Raising a lower bound with cutting planes, one fixed square at a time: 4 electrons in 4 orbitals of 1,2,4-triazole with its C3–H7 bond stretched to 1.95 Å

1,2,4-triazole (C₂H₃N₃, SMILES c1nc[nH]n1, with its heavy atoms numbered from the left), with its C3–H7 bond stretched from 1.07 to 1.95 Å. Bond lengths in Å: N2–C3 1.31; C3–N4 1.35. We keep 4 electrons in 4 localized RHF/6-31G orbitals, and freeze the other 32. Filled in the mean field: 1 = σ(C3–H7), 2 = π(N2–C3). Empty: 3 = σ*(C3–H7), 4 = π*(N2–C3–N4).

Let a_p and b_p remove an up and a down electron from orbital p, and E_pq = a_p†a_q + b_p†b_q. Then H = Σ h_pq E_pq + ½ Σ (pq|rs) (E_pq E_rs − δ_qr E_ps) is defined by these rounded integrals, with h_pq = h_qp and (pq|rs) = (qp|rs) = (rs|pq). Any others are set to zero. That can drop small repulsion integrals, apart from their mean field, which we add to h. With that and the rounding, this H is only a model of the active space. Energies are in millihartree.
h11 = −1567, h22 = −1530, h33 = −1280, h44 = −1179, h13 = −187, h24 = 57
(11|11) = 503, (11|22) = 279, (11|33) = 495, (11|44) = 343, (22|22) = 484, (22|33) = 277, (22|44) = 425, (33|33) = 528, (33|44) = 338, (44|44) = 470
(12|12) = 9, (13|13) = 169, (14|14) = 24, (23|23) = 7, (24|24) = 106, (34|34) = 18
(11|13) = 35, (11|24) = −68, (22|13) = 79, (22|24) = 64, (33|13) = −7, (33|24) = −61, (44|13) = 115, (44|24) = −19
(12|14) = −14, (12|23) = 7, (12|34) = −12, (13|24) = −36, (14|23) = −11, (14|34) = 20, (23|34) = −10

E₀ is the lowest energy of this finite-basis H for 4 electrons with total spin 0. ⟨H⟩ is linear in the moments γ_pq = ⟨E_pq⟩ and Γ(pq|rs) = ⟨E_pq E_rs⟩ − δ_qr γ_ps, the spin-free one- and two-electron reduced density matrices (RDMs). As H is real, we can take the state to be real, with γ_pq = γ_qp and Γ(pq|rs) = Γ(rs|pq) = Γ(qp|sr). Minimizing ⟨H⟩ over all values of the moments that meet a chosen set of necessary conditions is a semidefinite program, and gives a lower bound (the variational 2-RDM method, or bootstrap).

Our operators are the excitations E_pq, the triplet excitations M_pq = √6 b_p†a_q, the singlet pairs S_pq = b_q a_p + b_p a_q, the triplet pairs T_pq = √6 a_q a_p, the hole pairs S† and T†, and c_p = √2 a_p and c†. The square roots only clear fractions. Averaging a state over all directions of its spin leaves γ and Γ unchanged, so we always do so, for trial states too. Then γ and Γ determine the averages of our operators' products, through ⟨a_p†a_q⟩ = γ_pq/2, ⟨a_p†b_r†b_s a_q⟩ = [2Γ(pq|rs) + Γ(ps|rq)]/6 and ⟨a_p†a_r†a_s a_q⟩ = [Γ(pq|rs) − Γ(ps|rq)]/6, and the same with a and b exchanged.

The N-representability conditions that we impose are:
- Sum rules, two for the number of electrons and one for the total spin: Σ γ_pp = 4, Σ_r Γ(pq|rr) = 3γ_pq and Σ_r Γ(pr|rq) = 0.
- The square O†O has ⟨O†O⟩ ≥ 0 for every real combination O of the operators in a chosen basis, so that their moment matrix ⟨A†B⟩ is positive semidefinite. It has a block for each type of operator, and the constant 1 counts as type E. Complete blocks give the P (S, T), Q (S†, T†) and G (E, M) conditions.

For a cubic operator O, the three-body terms cancel in the anticommutator {O†, O} = O†O + OO†, which we take as its square. So ⟨{O†, O}⟩ ≥ 0 is one more condition on the same moments (Erdahl). Cubic operators in the basis get blocks of their own, with entries ⟨{A†, B}⟩. The blocks Ec and Ma hold the products E_pq c_r (spin 1/2) and M_pq a_r (spin 3/2), and if complete they give the T2 condition. Sc and Ta hold S_pq c_r (spin 1/2) and T_pq a_r (spin 3/2), and give T1. Not all are independent, as S_pq c_r + S_qr c_p + S_rp c_q = 0.

This H is small enough to diagonalize, so we do that first. To make a trial state, we take the main kets of the exact lowest state, and optimize and round their amplitudes. This trial state, which we don't normalize, gives an upper bound. In its kets, pq creates the singlet pair a_p†b_q† + a_q†b_p†, and pp creates a_p†b_p†.
ψ = 500|11 22⟩ − 132|22 33⟩ − 59|11 44⟩ + 17|33 44⟩ − 16|12 34⟩ − 12|13 22⟩ − 11|11 24⟩ − 8|22 44⟩ + 4|13 44⟩ + 4|24 33⟩ + 3|13 24⟩
Its energy is U ≈ −4169.989, and its correlation energy, counted from its first ket, is 61. The orbitals hold 1.86, 1.97, 0.14 and 0.03 electrons. By the gap we mean U minus the lower bound, and by a gain or loss a rise or fall of the lower bound. We also use E₀ to judge our progress and decide when to stop.

We start with every linear and quadratic operator in the basis. The bound is then −4172.115.

Instead of enlarging the basis, we now add cutting planes: single conditions ⟨{O†, O}⟩ ≥ 0, in which O has up to 4 terms with fixed coefficients. The most violated cut on a few operators is the lowest eigenvector of their moment matrix at the minimizer. We also try 1 − θ times that matrix plus θ times the trial state's, which favours an O that nearly annihilates ψ. The eigenvectors are scaled and rounded to integers.

If the square averages to −v at the minimizer and to s in ψ, then moving the minimizer a fraction v/(v + s) of the way to ψ satisfies the cut. So its gain has the ceiling gap × v/(v + s). At each step we search the cubic operators for small sets that give a violated cut, and shortlist up to ten by cheap estimates that use ψ. We make their cuts for θ = 0, 0.5, 0.8 and 0.95, and discard any that the minimizer satisfies. We try the rest by solving again, and keep the best. Those that we show or work through are picked afterwards: the winner, and a random sample that favours cuts from the same set. Choices are made before rounding, and ties or very near ties are broken arbitrarily. Gains, losses and computed bounds follow from the rounded gaps, so a very small gain or loss shows as zero. Moments, matrix entries, weights and other diagnostics are each rounded from unrounded values, so they can disagree in the last digits, or show as zero when small. Numbers are computed in floating point unless they are called proved. Proved bounds are rounded outwards, and the windows between them come from the printed numbers, as do percentages. By the minimizer we mean the optimal moments, taken near their analytic centre if they aren't unique.

The dual solution is a certificate: it writes ⟨H⟩ as the bound plus nonnegative terms, such as weighted squares. A term's slack is its value in ψ, so the slacks add up to the gap and show where the bound, or ψ, falls short. In a tight certificate, an operator's square can therefore have a large weight only if the operator nearly annihilates ψ. A certificate's split into squares isn't unique, so squares that we quote in different places can come from different splits.

Step 1. The gap is 2.126. We try 19 cuts, and show 7.
Slack in each block or other part of the certificate, leaving out any that rounds to zero: E 1.18, M 0.32, S 0.27, S† 0.14, T 0.11, T† 0.11.
Terms with most slack, taking at most one from each block: the square of E34 + 0.48 E21 − 0.42 E12 − 0.3 E43 + … with weight 34 has 0.7; the square of M44 − 0.47 M11 + 0.42 M33 − 0.25 M13 + … with weight 30 has 0.22.
The minimizer has Γ(14|14) = −0.07 (−0.03 in ψ; coefficient 24 in ⟨H⟩, counting every term with this moment) and Γ(12|43) = 0.057 (0.048 in ψ; coefficient −24 in ⟨H⟩). For A = E12c4, B = E14c2, C = E34c4 and D = E41c2,
⟨{A†, A}⟩ = 2γ11 − Γ(11|44) + 2Γ(12|21) + Γ(22|44) = 0.0064
⟨{A†, B}⟩ = −γ11 − Γ(12|21) − Γ(14|41) + Γ(24|42) = 0.002, ⟨{B†, B}⟩ = 2γ11 − Γ(11|22) + 2Γ(14|41) + Γ(22|44) = −0.001
⟨{A†, C}⟩ = Γ(12|43) = 0.0565, ⟨{B†, C}⟩ = −Γ(12|43) − Γ(13|42) = −0.0215, ⟨{C†, C}⟩ = γ33 − Γ(33|44) + Γ(44|44) = 0.15
⟨{A†, D}⟩ = −Γ(14|14) = 0.066, ⟨{B†, D}⟩ = 2Γ(14|14) = −0.13, ⟨{C†, D}⟩ = 0, ⟨{D†, D}⟩ = 2γ44 + Γ(11|22) + 2Γ(14|41) − Γ(22|44) = 3.69
In ψ, these entries are 0.020; −0.0061, 0.0044; 0.048, −0.019, 0.155; 0.03, −0.06, 0, 3.67.
θ | O | ⟨{O†, O}⟩ | in ψ | ceiling | gain
0 | 15A − 12B − 6C − D | −8.7 | 2.9 | 1.59 | 0.853
0.5 | 18A − 16B − 8C − D | −14 | 3.0 | 1.75 | 1.063
0.8 | 26B − 19A + 9C + D | −23 | 2.9 | 1.89 | 1.053
0.95 | 40B − 10A + 8C + D | −24 | 2.3 | 1.94 | 0.654
0 | 5 M11a3 + M21a4 | −0.32 | 0.073 | 1.73 | 0.472
0.95 | 20 S14c3 − 15 S34c1 + 7 S33c2 + S11c2 | −14 | 0.1 | 2.11 | 0.805
0.5 | 4 S34c1 − 3 S14c3 − S33c2 | −0.53 | 0.090 | 1.82 | 0.752
We keep the square of 18 E12c4 − 16 E14c2 − 8 E34c4 − E41c2. Since E14c2 takes an electron from the nearly empty π*(N2–C3–N4), and its adjoint puts an electron into the nearly full π(N2–C3), both nearly annihilate ψ, and its square averages to only 0.0044 there.

Step 2. The gap is 1.063. We try 21 cuts, and show 9.
Terms with most slack: the square of E12c4 − 0.89 E14c2 − 0.44 E34c4 − 0.06 E41c2 with weight 39 has 0.36; the square of E13 − 0.7 E33 − 0.64 E11 + 1.33 + … with weight 171 has 0.33.
The minimizer has Γ(12|43) = 0.063 (0.048 in ψ; coefficient −24 in ⟨H⟩) and Γ(13|22) = −0.0624 (−0.0658 in ψ; coefficient 158 in ⟨H⟩). For A = S12c4, B = S23c4 and C = S22c3,
⟨{A†, A}⟩ = 4 − 2γ11 − 2γ22 − 2γ44 + 2Γ(11|22) + Γ(11|44) + 2Γ(12|21) + Γ(22|44) = 0.02698
⟨{A†, B}⟩ = −2γ13 + 2Γ(12|23) + 2Γ(13|22) + Γ(13|44) = 0.01172, ⟨{B†, B}⟩ = 4 − 2γ22 − 2γ33 − 2γ44 + 2Γ(22|33) + Γ(22|44) + 2Γ(23|32) + Γ(33|44) = 0.0045
⟨{A†, C}⟩ = 2Γ(12|43) = 0.125, ⟨{B†, C}⟩ = 2γ24 − 2Γ(22|24) + 2Γ(23|34) = 0.0115, ⟨{C†, C}⟩ = 8 − 8γ22 − 4γ33 + 4Γ(22|22) + 4Γ(22|33) = 0.595
In ψ, these entries are 0.018945; 0.005273, 0.00348; 0.09574, 0.01419, 0.617.
θ | O | ⟨{O†, O}⟩ | in ψ | ceiling | gain
0 | 5A − 4B − C | −0.29 | 0.092 | 0.81 | 0.046
0.5 | 6A − 6B − C | −0.48 | 0.066 | 0.93 | 0.042
0.8 | 7A − 7B − C | −0.60 | 0.057 | 0.97 | 0.037
0.95 | 8B − 7A + C | −0.67 | 0.064 | 0.97 | 0.032
0.8 | 4 E14c2 + 4 E34c2 − E12c2 | −0.16 | 0.049 | 0.81 | 0.037
0 | 8 E34c2 + 6 E14c2 − 3 E12c2 − E43c2 | −0.80 | 0.35 | 0.74 | 0.086
0.8 | 16 M32a3 − 6 M31a4 + 2 M12a3 + M13a4 | −2.5 | 0.08 | 1.03 | 0.191
0.95 | 3 M12a4 + 2 M21a2 | −0.080 | 0.0031 | 1.02 | 0.030
0.5 | 6 S23c4 − 4 S12c4 + 3 S24c1 + S22c3 | −0.58 | 0.082 | 0.93 | 0.047
We keep the square of 16 M32a3 − 6 M31a4 + 2 M12a3 + M13a4. To see why M31a4 and M13a4 go together, note that (M31a4)†|22 33⟩ = −(M13a4)†|11 22⟩. These kets have amplitudes −132 and 500 in ψ, so they cancel in the adjoint of M31a4 − 0.26 M13a4. Its square averages to 0.068 in ψ, against 0.46 for M31a4 alone.

Step 3. The gap is 0.872. We try 17 cuts, and show 7.
The minimizer has Γ(12|34) = 0.006 (0.002 in ψ; coefficient −24 in ⟨H⟩) and γ44 = 0.0351 (0.0339 in ψ). For A = S22c4, B = S12c3 and C = S44c2,
⟨{A†, A}⟩ = 8 − 8γ22 − 4γ44 + 4Γ(22|22) + 4Γ(22|44) = 0.0024
⟨{A†, B}⟩ = 2Γ(12|34) = 0.0117, ⟨{B†, B}⟩ = 4 − 2γ11 − 2γ22 − 2γ33 + 2Γ(11|22) + Γ(11|33) + 2Γ(12|21) + Γ(22|33) = 0.0225
⟨{A†, C}⟩ = 4γ24 − 4Γ(22|24) − 4Γ(24|44) = 0.0037, ⟨{B†, C}⟩ = −2Γ(14|34) = −0.0028, ⟨{C†, C}⟩ = 8 − 4γ22 − 8γ44 + 4Γ(22|44) + 4Γ(44|44) = 0.0034
In ψ, these entries are 0.00187; 0.0041, 0.0191; 0, −0.0014, 0.0019.
θ | O | ⟨{O†, O}⟩ | in ψ | ceiling | gain
0 | 2A − B − C | −0.032 | 0.0093 | 0.68 | 0.073
0.5 | 3A − 2C − B | −0.068 | 0.013 | 0.73 | 0.102
0.95 | 4A − 2C − B | −0.090 | 0.018 | 0.73 | 0.090
0 | 2 M11a2 + M11a4 + M42a4 | −0.029 | 0.0041 | 0.76 | 0.072
0.5 | 3 M11a2 − 2 M22a4 + M42a4 | −0.066 | 0.011 | 0.75 | 0.072
0.5 | 3 S22c4 + 2 S13c2 − 2 S44c2 | −0.11 | 0.018 | 0.75 | 0.052
0 | 7 S14c2 + 6 S34c2 − S44c1 | −0.43 | 0.076 | 0.74 | 0.057
We keep the square of 3 S22c4 − 2 S44c2 − S12c3. Since S12c3 takes an electron from the nearly empty σ*(C3–H7), and its adjoint puts an electron into the nearly full π(N2–C3), both nearly annihilate ψ, and its square averages to only 0.019 there.

Step 4. The gap is 0.770. We try 15 cuts, and show 8.
Slack by part: E 0.29, M 0.12, S 0.06, S† 0.04, cuts 0.26.
Terms with most slack: the square of E12c4 − 0.89 E14c2 − 0.44 E34c4 − 0.06 E41c2 with weight 22 has 0.20; the square of E13 − 0.64 E33 − 0.59 E11 + 1.19 + … with weight 88 has 0.14; the square of M14 − 0.79 M23 − 0.14 M34 − 0.06 M41 + … with weight 4.4 has 0.05.
The minimizer has Γ(13|44) = −0.0068 (−0.0036 in ψ; coefficient 230 in ⟨H⟩) and γ13 = −0.0319 (−0.0347 in ψ; coefficient −374 in ⟨H⟩). For A = S14c2, B = S34c2, C = S23c4 and D = S44c1,
⟨{A†, A}⟩ = 4 − 2γ11 − 2γ22 − 2γ44 + Γ(11|22) + 2Γ(11|44) + 2Γ(14|41) + Γ(22|44) = −0.0009
⟨{A†, B}⟩ = −2γ13 + Γ(13|22) + 2Γ(13|44) + 2Γ(14|43) = −0.0078, ⟨{B†, B}⟩ = 4 − 2γ22 − 2γ33 − 2γ44 + Γ(22|33) + Γ(22|44) + 2Γ(33|44) + 2Γ(34|43) = 0.0165
⟨{A†, C}⟩ = γ13 − Γ(12|23) − Γ(13|22) − Γ(13|44) − Γ(14|43) = 0.0023, ⟨{B†, C}⟩ = −2 + γ22 + γ33 + γ44 − Γ(22|33) − Γ(23|32) + Γ(24|42) − Γ(33|44) − Γ(34|43) = −0.0016, ⟨{C†, C}⟩ = 4 − 2γ22 − 2γ33 − 2γ44 + 2Γ(22|33) + Γ(22|44) + 2Γ(23|32) + Γ(33|44) = −0.0006
⟨{A†, D}⟩ = 2γ24 + 2Γ(12|41) − 2Γ(24|44) = −0.012, ⟨{B†, D}⟩ = 2Γ(12|43) = 0.094, ⟨{C†, D}⟩ = −2Γ(12|43) − 2Γ(13|42) = −0.025, ⟨{D†, D}⟩ = 8 − 4γ11 − 8γ44 + 4Γ(11|44) + 4Γ(44|44) = 0.62
In ψ, these entries are 0.00348; −0.005273, 0.01895; 0, −0.00566, 0.00348; −0.0142, 0.09574, −0.03853, 0.617.
θ | O | ⟨{O†, O}⟩ | in ψ | ceiling | gain
0 | 6A + 5B − 4C − D | −0.52 | 0.086 | 0.66 | 0.100
0.5 | 7A + 6B − 4C − D | −0.71 | 0.10 | 0.67 | 0.110
0.8 | 8A + 7B − C − D | −0.69 | 0.070 | 0.70 | 0.096
0.95 | 14A + 11B + 7C − D | −1.2 | 0.10 | 0.71 | 0.058
0.95 | 2 M11a2 + M11a4 + M42a4 | −0.029 | 0.0041 | 0.67 | 0.079
0 | 2 S14c3 − S12c3 | −0.019 | 0.011 | 0.49 | 0.049
0.8 | 2 S14c3 + S13c2 | −0.017 | 0.0039 | 0.63 | 0.069
0.95 | 9 S14c2 + 8 S34c2 − S44c1 | −0.81 | 0.076 | 0.70 | 0.089
We keep the square of 7 S14c2 + 6 S34c2 − 4 S23c4 − S44c1.

Step 5. The gap is 0.660. We try 27 cuts, and show 7.
The minimizer has Γ(34|34) = 0.012 (0.008 in ψ; coefficient 18 in ⟨H⟩). For A = M32a4 and B = M42a3,
⟨{A†, A}⟩ = 3γ33 − 2Γ(22|33) + Γ(22|44) − Γ(23|32) − Γ(24|42) − 2Γ(33|44) − Γ(34|43) = 0.0002
⟨{A†, B}⟩ = −3Γ(34|34) = −0.036, ⟨{B†, B}⟩ = 3γ44 + Γ(22|33) − 2Γ(22|44) − Γ(23|32) − Γ(24|42) − 2Γ(33|44) − Γ(34|43) = 0.47
In ψ, these entries are 0.001406; −0.0232, 0.4628.
θ | O | ⟨{O†, O}⟩ | in ψ | ceiling | gain
0 | 11A + B | −0.30 | 0.12 | 0.47 | 0.078
0.5 | 14A + B | −0.50 | 0.089 | 0.56 | 0.105
0.8 | 16A + B | −0.63 | 0.080 | 0.59 | 0.106
0.95 | 18A + B | −0.76 | 0.083 | 0.60 | 0.100
0.8 | 11 M41a3 − 2 M32a3 + M31a4 | −0.33 | 0.041 | 0.59 | 0.060
0.8 | 33 S12c4 − 17 S24c3 − 5 S22c3 + S44c3 | −6.9 | 0.39 | 0.62 | 0.067
0.8 | 16 S33c1 − S44c1 | −0.84 | 0.11 | 0.58 | 0.106
We keep the square of 16 M32a4 + M42a3.

Step 6. The gap is 0.554. We try 24 cuts, and show 8.
Slack by part: E 0.23, M 0.06, S 0.02, S† 0.13, cuts 0.11.
The minimizer has Γ(12|23) = 0.026 (0.036 in ψ; coefficient 14 in ⟨H⟩). For A = M21a2, B = M22a3, C = M21a4 and D = M41a2,
⟨{A†, A}⟩ = 3γ22 − Γ(11|22) − 2Γ(12|21) − 3Γ(22|22) = 0.00203
⟨{A†, B}⟩ = 2Γ(12|23) + Γ(13|22) = 0.00174, ⟨{B†, B}⟩ = 3γ22 − 3Γ(22|22) − Γ(22|33) − 2Γ(23|32) = 0.0181
⟨{A†, C}⟩ = Γ(11|24) − Γ(12|41) − 3Γ(22|24) = 0.0298, ⟨{B†, C}⟩ = Γ(12|43) − Γ(13|42) = 0.0813, ⟨{C†, C}⟩ = 3γ22 − 2Γ(11|22) + Γ(11|44) − Γ(12|21) − Γ(14|41) − 2Γ(22|44) − Γ(24|42) = 0.47
⟨{A†, D}⟩ = 3γ24 − 2Γ(11|24) − Γ(12|41) − 3Γ(22|24) = 0.1084, ⟨{B†, D}⟩ = 2Γ(13|24) + Γ(14|23) = 0.2247, ⟨{C†, D}⟩ = −3Γ(24|24) = 0.71, ⟨{D†, D}⟩ = 3γ44 + Γ(11|22) − 2Γ(11|44) − Γ(12|21) − Γ(14|41) − 2Γ(22|44) − Γ(24|42) = 5.50
In ψ, these entries are 0.0034; 0.0053, 0.0189; 0.027, 0.0765, 0.46; 0.123, 0.214, 0.70, 5.50.
θ | O | ⟨{O†, O}⟩ | in ψ | ceiling | gain
0 | 26A + 20B − 4C − D | −4.7 | 1.0 | 0.46 | 0.076
0.5 | 28A + 17B − 3C − D | −4.5 | 0.51 | 0.50 | 0.098
0.8 | 34A + 14B − 3C − D | −5.0 | 0.23 | 0.53 | 0.109
0.95 | 40A + 12B − 3C − D | −5.6 | 0.13 | 0.54 | 0.109
0.8 | 40 M41a3 + M13a4 | −3.9 | 0.72 | 0.47 | 0.026
0.95 | 18 M41a3 + M21a3 + M31a4 | −0.64 | 0.083 | 0.49 | 0.020
0 | 12 M33a4 + M31a4 | −0.21 | 0.042 | 0.46 | 0.050
0 | 37 S11c3 + S44c3 | −3.5 | 1.2 | 0.41 | 0.014
We keep the square of 40 M21a2 + 12 M22a3 − 3 M21a4 − M41a2. Note that M21a2|11 24⟩ = −M41a2|11 22⟩. These kets have amplitudes −11 and 500 in ψ, so they cancel in M21a2 − 0.022 M41a2. Its square averages to 0.00064 in ψ, against 0.0034 for M21a2 alone.

Step 7. The gap is 0.445. We try 13 cuts, and show 8.
Terms with most slack: the square of E13 − 0.65 E24 + 0.29 E31 − 0.16 + … with weight 108 has 0.10; the square of S14c2 + 0.86 S34c2 − 0.57 S23c4 − 0.14 S44c1 with weight 22 has 0.043; the square of S34 + 0.09 S14 − 0.07 S12 + … with weight 25 has 0.042.
The minimizer has Γ(11|24) = −0.063 (−0.072 in ψ; coefficient −136 in ⟨H⟩). For A = M11a2, B = M11a4, C = M41a3 and D = M42a4,
⟨{A†, A}⟩ = 3γ11 − 3Γ(11|11) − Γ(11|22) − 2Γ(12|21) = 0.00186
⟨{A†, B}⟩ = −Γ(11|24) − 2Γ(12|41) = −0.00611, ⟨{B†, B}⟩ = 3γ11 − 3Γ(11|11) − Γ(11|44) − 2Γ(14|41) = 0.0178
⟨{A†, C}⟩ = −Γ(12|34) − 2Γ(14|32) = −0.00151, ⟨{B†, C}⟩ = −3Γ(14|34) = −0.0018, ⟨{C†, C}⟩ = 3γ44 + Γ(11|33) − 2Γ(11|44) − Γ(13|31) − Γ(14|41) − 2Γ(33|44) − Γ(34|43) = 0.0023
⟨{A†, D}⟩ = Γ(11|44) + 2Γ(14|41) = −0.0026, ⟨{B†, D}⟩ = −Γ(11|24) − 2Γ(12|41) = −0.0061, ⟨{C†, D}⟩ = Γ(12|34) − Γ(14|32) = 0.00225, ⟨{D†, D}⟩ = 3γ44 − Γ(22|44) − 2Γ(24|42) − 3Γ(44|44) = 0.0108
In ψ, these entries are 0.0039; −0.00562, 0.0194; −0.00053, −0.0021, 0.0014; −0.0021, −0.0056, 0.0028, 0.0112.
θ | O | ⟨{O†, O}⟩ | in ψ | ceiling | gain
0 | 5A + 2B + 2C + 2D | −0.080 | 0.021 | 0.35 | 0.025
0.5 | 6A + 3B + 2C + 2D | −0.12 | 0.030 | 0.36 | 0.028
0.8 | 6A + 3B + 3C + 2D | −0.12 | 0.029 | 0.36 | 0.025
0.95 | 4A + 3C + 2B + D | −0.055 | 0.014 | 0.35 | 0.016
0.95 | 5 M11a2 + 2 M11a4 + 2 M42a4 | −0.062 | 0.021 | 0.33 | 0.014
0.8 | 2 M11a2 − M22a4 | −0.0056 | 0.0044 | 0.249 | 0.013
0.8 | 5 S14c3 − 2 S12c3 − 2 S13c4 | −0.066 | 0.020 | 0.34 | 0.016
0 | 5 S14c3 − 3 S13c4 − 2 S12c3 − 2 S44c2 | −0.10 | 0.034 | 0.33 | 0.025
We keep the square of 6 M11a2 + 3 M11a4 + 2 M41a3 + 2 M42a4.

Step 8. The gap is 0.417. We try 18 cuts, and show 7.
The minimizer has Γ(33|33) = 0.1315 (0.1300 in ψ) and Γ(11|44) = 0.062 (0.058 in ψ). For A = M33a4, B = M41a3, C = M32a3 and D = M31a4,
⟨{A†, A}⟩ = 3γ33 − 3Γ(33|33) − Γ(33|44) − 2Γ(34|43) = 0.0023
⟨{A†, B}⟩ = 3Γ(14|34) = 0.0017, ⟨{B†, B}⟩ = 3γ44 + Γ(11|33) − 2Γ(11|44) − Γ(13|31) − Γ(14|41) − 2Γ(33|44) − Γ(34|43) = 0.0009
⟨{A†, C}⟩ = 2Γ(23|34) + Γ(24|33) = −0.0044, ⟨{B†, C}⟩ = −2Γ(12|34) − Γ(14|32) = −0.0027, ⟨{C†, C}⟩ = 3γ33 − Γ(22|33) − 2Γ(23|32) − 3Γ(33|33) = 0.017
⟨{A†, D}⟩ = −3Γ(13|33) + Γ(13|44) − Γ(14|43) = −0.0409, ⟨{B†, D}⟩ = −3Γ(34|34) = −0.027, ⟨{C†, D}⟩ = Γ(12|43) − Γ(13|42) = 0.076, ⟨{D†, D}⟩ = 3γ33 − 2Γ(11|33) + Γ(11|44) − Γ(13|31) − Γ(14|41) − 2Γ(33|44) − Γ(34|43) = 0.477
In ψ, these entries are 0.00391; 0.00211, 0.0014; −0.005624, −0.00334, 0.0194; −0.04097, −0.0232, 0.0765, 0.4623.
θ | O | ⟨{O†, O}⟩ | in ψ | ceiling | gain
0 | 5A + 3B − 2C + D | −0.093 | 0.011 | 0.37 | 0.032
0.5 | 6A + 4B − 2C + D | −0.14 | 0.010 | 0.39 | 0.035
0.8 | 12A + 7B − 3C + 2D | −0.48 | 0.021 | 0.40 | 0.036
0.95 | 14A + 6B − 3C + 2D | −0.55 | 0.019 | 0.40 | 0.041
0.95 | 33 M41a3 − 28 M33a4 − M31a4 | −0.38 | 0.40 | 0.203 | 0.000
0.95 | 19 S23c1 − 13 S13c2 + 2 S33c2 | −1.0 | 0.03 | 0.40 | 0.014
0.95 | 24 S44c2 + 9 S34c1 + 5 S13c2 − 3 S33c2 | −1.6 | 0.05 | 0.40 | 0.008
We keep the square of 14 M33a4 + 6 M41a3 − 3 M32a3 + 2 M31a4.

Step 9. The gap is 0.376. We try 17 cuts, and show 7.
Slack by part: E 0.079, M 0.010, S 0.131, S† 0.030, cuts 0.126.
The minimizer has Γ(22|33) = 0.266 (0.262 in ψ). For A = M32a4, B = M31a3 and C = M23a4,
⟨{A†, A}⟩ = 3γ33 − 2Γ(22|33) + Γ(22|44) − Γ(23|32) − Γ(24|42) − 2Γ(33|44) − Γ(34|43) = 0.0016
⟨{A†, B}⟩ = Γ(12|34) − Γ(14|32) = 0.00464, ⟨{B†, B}⟩ = 3γ33 − Γ(11|33) − 2Γ(13|31) − 3Γ(33|33) = 0.0112
⟨{A†, C}⟩ = −3Γ(23|23) = −0.008, ⟨{B†, C}⟩ = Γ(13|24) + 2Γ(14|23) = 0.183, ⟨{C†, C}⟩ = 3γ22 − 2Γ(22|33) − 2Γ(22|44) − Γ(23|32) − Γ(24|42) + Γ(33|44) − Γ(34|43) = 5.49
In ψ, these entries are 0.0014; 0.0028, 0.01125; 0.003, 0.182, 5.50.
θ | O | ⟨{O†, O}⟩ | in ψ | ceiling | gain
0 | 34A − 24B + C | −3.1 | 0.50 | 0.32 | 0.004
0.5 | 40A − 25B + C | −4.0 | 0.31 | 0.35 | 0.004
0.8 | 40A − 23B + C | −3.6 | 0.41 | 0.34 | 0.004
0.95 | 40A − 21B + C | −3.1 | 0.59 | 0.32 | 0.004
0.5 | 11 M11a2 + M12a3 | −0.073 | 0.034 | 0.257 | 0.002
0.95 | 39 M11a2 − 21 M21a3 − M31a2 | −1.4 | 0.57 | 0.267 | 0.003
0 | 38 S33c1 − 23 S34c2 − S22c1 | −2.7 | 1.1 | 0.267 | 0.004
We keep the square of 40 M32a4 − 25 M31a3 + M23a4. Note that (M31a3)†|12 34⟩ = −(M23a4)†|11 22⟩. These kets have amplitudes −16 and 500 in ψ, so they cancel in the adjoint of M31a3 − 0.032 M23a4. Its square averages to 0.0053 in ψ, against 0.011 for M31a3 alone.

Step 10. The gap is 0.372. We try 13 cuts, and show 5.
The minimizer has Γ(22|33) = 0.267 (0.262 in ψ). For A = M22a3, B = M21a4, C = M23a4 and D = M41a2,
⟨{A†, A}⟩ = 3γ22 − 3Γ(22|22) − Γ(22|33) − 2Γ(23|32) = 0.01584
⟨{A†, B}⟩ = Γ(12|43) − Γ(13|42) = 0.07305, ⟨{B†, B}⟩ = 3γ22 − 2Γ(11|22) + Γ(11|44) − Γ(12|21) − Γ(14|41) − 2Γ(22|44) − Γ(24|42) = 0.4778
⟨{A†, C}⟩ = 3Γ(22|24) + Γ(23|34) − Γ(24|33) = −0.1315, ⟨{B†, C}⟩ = −Γ(12|23) − 2Γ(13|22) + Γ(13|44) − Γ(14|43) = 0.093, ⟨{C†, C}⟩ = 3γ22 − 2Γ(22|33) − 2Γ(22|44) − Γ(23|32) − Γ(24|42) + Γ(33|44) − Γ(34|43) = 5.49
⟨{A†, D}⟩ = 2Γ(13|24) + Γ(14|23) = 0.2029, ⟨{B†, D}⟩ = −3Γ(24|24) = 0.716, ⟨{C†, D}⟩ = 0, ⟨{D†, D}⟩ = 3γ44 + Γ(11|22) − 2Γ(11|44) − Γ(12|21) − Γ(14|41) − 2Γ(22|44) − Γ(24|42) = 5.49
In ψ, these entries are 0.01887; 0.07648, 0.463; −0.1290, 0.093, 5.50; 0.2138, 0.700, 0, 5.50.
θ | O | ⟨{O†, O}⟩ | in ψ | ceiling | gain
0 | 40A − 5B + C − D | −1.5 | 0.82 | 0.241 | 0.015
0.95 | 40A − 6B + C − D | −0.82 | 1.0 | 0.168 | 0.004
0.8 | 40 M32a3 − 13 M31a4 + 2 M13a4 − M31a2 | −0.64 | 1.0 | 0.145 | 0.001
0 | 40 S44c2 + S11c2 | −0.45 | 1.0 | 0.115 | 0.000
0 | 34 S13c4 + 20 S22c4 + 3 S33c2 − S33c4 | −1.5 | 1.2 | 0.207 | 0.003
We keep the square of 40 M22a3 − 5 M21a4 + M23a4 − M41a2.

Step 11. The gap is 0.357. We try 16 cuts, and show 6.
The minimizer has Γ(33|33) = 0.1310 (0.1300 in ψ) and Γ(11|13) = −0.052 (−0.047 in ψ; coefficient 70 in ⟨H⟩). For A = M33a4, B = M32a3, C = M11a4 and D = M31a4,
⟨{A†, A}⟩ = 3γ33 − 3Γ(33|33) − Γ(33|44) − 2Γ(34|43) = 0.00475
⟨{A†, B}⟩ = 2Γ(23|34) + Γ(24|33) = −0.0055, ⟨{B†, B}⟩ = 3γ33 − Γ(22|33) − 2Γ(23|32) − 3Γ(33|33) = 0.0181
⟨{A†, C}⟩ = −Γ(11|33) − 2Γ(13|31) = −0.0057, ⟨{B†, C}⟩ = 0, ⟨{C†, C}⟩ = 3γ11 − 3Γ(11|11) − Γ(11|44) − 2Γ(14|41) = 0.0182
⟨{A†, D}⟩ = −3Γ(13|33) + Γ(13|44) − Γ(14|43) = −0.0480, ⟨{B†, D}⟩ = Γ(12|43) − Γ(13|42) = 0.0742, ⟨{C†, D}⟩ = 3γ13 − 3Γ(11|13) − 2Γ(13|44) − Γ(14|43) = 0.0526, ⟨{D†, D}⟩ = 3γ33 − 2Γ(11|33) + Γ(11|44) − Γ(13|31) − Γ(14|41) − 2Γ(33|44) − Γ(34|43) = 0.476
In ψ, these entries are 0.00391; −0.005624, 0.0194; −0.00602, 0, 0.0194; −0.04097, 0.0765, 0.0462, 0.4623.
θ | O | ⟨{O†, O}⟩ | in ψ | ceiling | gain
0 | 8A − 5B − 3C + 2D | −0.11 | 0.10 | 0.187 | 0.006
0.5 | 18A − 7B + 3D − 2C | −0.35 | 0.11 | 0.272 | 0.014
0.8 | 16A − 3B + 2D | −0.15 | 0.025 | 0.31 | 0.006
0.95 | 30A + 3D − 3B + 2C | −0.24 | 0.025 | 0.32 | 0.002
0.8 | 11 M11a2 + M12a3 | −0.053 | 0.034 | 0.217 | 0.003
0.95 | 40 S13c4 − 22 S13c2 + 6 S33c2 − S33c4 | −1.4 | 2.3 | 0.135 | 0.001
We keep the square of 18 M33a4 − 7 M32a3 + 3 M31a4 − 2 M11a4.

Steps 12 to 17, showing only what we keep:
step | gap | θ | O | ⟨{O†, O}⟩ | in ψ | ceiling | gain
12 | 0.343 | 0 | 39 S34c2 − 12 S12c4 − 5 S44c1 + S22c1 | −2.4 | 0.52 | 0.282 | 0.021
13 | 0.322 | 0 | 30 M12a4 − 16 M43a4 + 8 M41a4 + M41a2 | −1.8 | 0.57 | 0.245 | 0.006
14 | 0.316 | 0.5 | 8 S13c2 + 6 S14c3 − 5 S13c4 − S33c2 | −0.14 | 0.11 | 0.177 | 0.018
15 | 0.298 | 0.8 | 11 M43a4 − 9 M41a4 + 7 M11a3 + M42a3 | −0.35 | 0.058 | 0.256 | 0.012
16 | 0.286 | 0.5 | 7 S13c2 − 7 S23c1 + 6 S22c4 − S33c2 | −0.30 | 0.034 | 0.257 | 0.008
17 | 0.278 | 0 | 32 M11a3 − 20 M21a2 + 4 M21a4 + M41a2 | −1.0 | 0.07 | 0.260 | 0.001

With 17 cuts, the bound is −4170.266 and the gap is 0.277. We stop here to keep the program small. These are the cuts' weights in the final certificate, and what each is now worth:
step | gain when added | weight now | loss if removed now
1 | 1.063 | 0 | 0.000
2 | 0.191 | 0 | 0.000
3 | 0.102 | 0.86 | 0.004
4 | 0.110 | 0 | 0.000
5 | 0.106 | 0.28 | 0.078
6 | 0.109 | 0.0037 | 0.001
7 | 0.028 | 0.077 | 0.000
8 | 0.041 | 0.060 | 0.003
9 | 0.004 | 0.0024 | 0.002
10 | 0.015 | 0.013 | 0.003
11 | 0.014 | 0.14 | 0.038
12 | 0.021 | 0.049 | 0.056
13 | 0.006 | 0 | 0.000
14 | 0.018 | 0.34 | 0.036
15 | 0.012 | 0.079 | 0.018
16 | 0.008 | 0.076 | 0.009
17 | 0.001 | 0.0031 | 0.001
Putting the cuts' terms into the basis instead (39 more operators), so that the solver can choose the coefficients, leaves a gap of 0.153.

For comparison, we can always take the most violated cut that we find, with θ = 0. To offset the factors √6, we divide the violations in blocks Ma and Ta by 1.5 before comparing them. That gives these cuts and gaps: 10 S34c1 − 6 S14c3 − 5 S33c2 − S11c2 → 1.322; 5 S44c2 + 3 S34c1 − S33c2 → 1.079; 26 S33c1 + 19 S24c3 + 9 S12c4 − S22c1 → 0.954; 4 S14c3 − 2 S12c3 − S13c4 → 0.925; 26 S13c4 + 6 S33c2 + 3 S11c4 + S11c2 → 0.838; 28 S23c4 − 25 S34c2 + 5 S44c1 − S22c1 → 0.792; 10 S33c1 − S44c1 → 0.660; 8 S34c2 + 7 S14c2 − S44c1 → 0.629; 37 S34c2 − 32 S23c4 − 5 S44c1 + S22c1 → 0.577; 6 S12c3 − 6 S22c4 + 2 S34c1 − S11c4 → 0.550. After as many cuts, the search above had 0.357.

Completing every cubic block would leave a gap of 0.042.

The sum-of-squares certificate for the conditions that we chose, rounded to rational numbers and verified in exact arithmetic, proves E₀ ≥ −4170.266.

With the trial state, we have proved −4170.266 ≤ E₀ ≤ −4169.988, a window of 0.278, or 0.46% of ψ's correlation energy. Our earlier diagonalization gave E₀ ≈ −4170.009, so the lower bound is off by 0.257 and the upper by 0.021.